A Delsarte–Yudin test of a set of 9 × 9 product states as a ground state of 1/(r² + 1) on ℂP⁸

N = 81 pure states of a system with 9 levels act as classical particles. Unit vectors x and y have the distance r = √(1 − |⟨x,y⟩|²). The energy E sums 1/(r² + 1) over all 3240 pairs, and E₀ is its minimum. The candidate is the products of one each of a qutrit's 9 equiangular (Hesse) states and a qutrit's 9 equiangular (Hesse) states.

Bounds are rounded outwards (lower ones down, upper ones up). Unlike other decimals, differences from a bound (also as percentages) use its printed value.

Squared overlaps multiply. Within the factors they are 1 (×1), 1/4 (×8); 1 (×1), 1/4 (×8).

With t = |⟨x,y⟩|², a pair has f(t) = 1/(2 − t). The zonal polynomials of ℂP⁸ are P₁ = (9t − 1)/8, P₂ = (55t² − 20t + 1)/36, P₃ = (286t³ − 198t² + 33t − 1)/120, … Decimals are calculated from unrounded values, and then rounded.
t | partners n | f | P₁ | P₂ | P₃
1/16 | 64 | 16/31 | −7/128 | −1/1024 | 49/16384
1/4 | 16 | 4/7 | 5/32 | −1/64 | −7/1280
So E/N = ½ Σ n f = 4576/217. The candidate's structure factors S_k = 1 + Σ n P_k are S₁ = 0, S₂ = 11/16, S₃ = 1413/1280, so it's a 1-design. Any configuration's S_k are sums of squares, and for h = Σ c_k P_k,
2E/N = 81c₀ − h(1) + Σ n (f − h) + Σ_(k≥1) c_k S_k.
A bound needs h ≤ f and c₁, c₂, … ≥ 0.

Interpolating f at its own 1/16, 1/16, 1/4, 1/4 gives Newton coefficients 16/31, 256/961, 1024/6727, 4096/47089, and h = 0.5309988 + 0.2717982 P₁ + 0.1177024 P₂ + 0.03649688 P₃. It proves E₀/N ≥ 21.0269, and misses the candidate by (c₂S₂ + c₃S₃)/2 ≈ 0.061.

With S₁ = 0 the 80 partners have the mean t = 1/10, so Jensen's inequality suggests a tangent there. At t = 1/10, f = 10/19 and f′ = 100/361, so the tangent is h = 1720/3249 + (800/3249) P₁. The slack f − h = (100/361)(t − 1/10)²/(2 − t) is nonnegative on [0, 1). Hence E₀/N ≥ (81c₀ − h(1))/2 = (81 × 1720/3249 − 280/361)/2, and
21.0526 ≤ E₀/N ≤ 21.0876.

These bounds differ by 0.0350, which is 23% of the 0.153 saved over random positions. Of the slack, 18.4% comes from t = 1/16 and 81.6% from t = 1/4. The candidate is not a ground state: numerical descent reaches a verified E/N ≤ 21.0571, which is below the candidate's E/N by 0.0305, or 87% of the gap. So 21.0526 ≤ E₀/N ≤ 21.0571.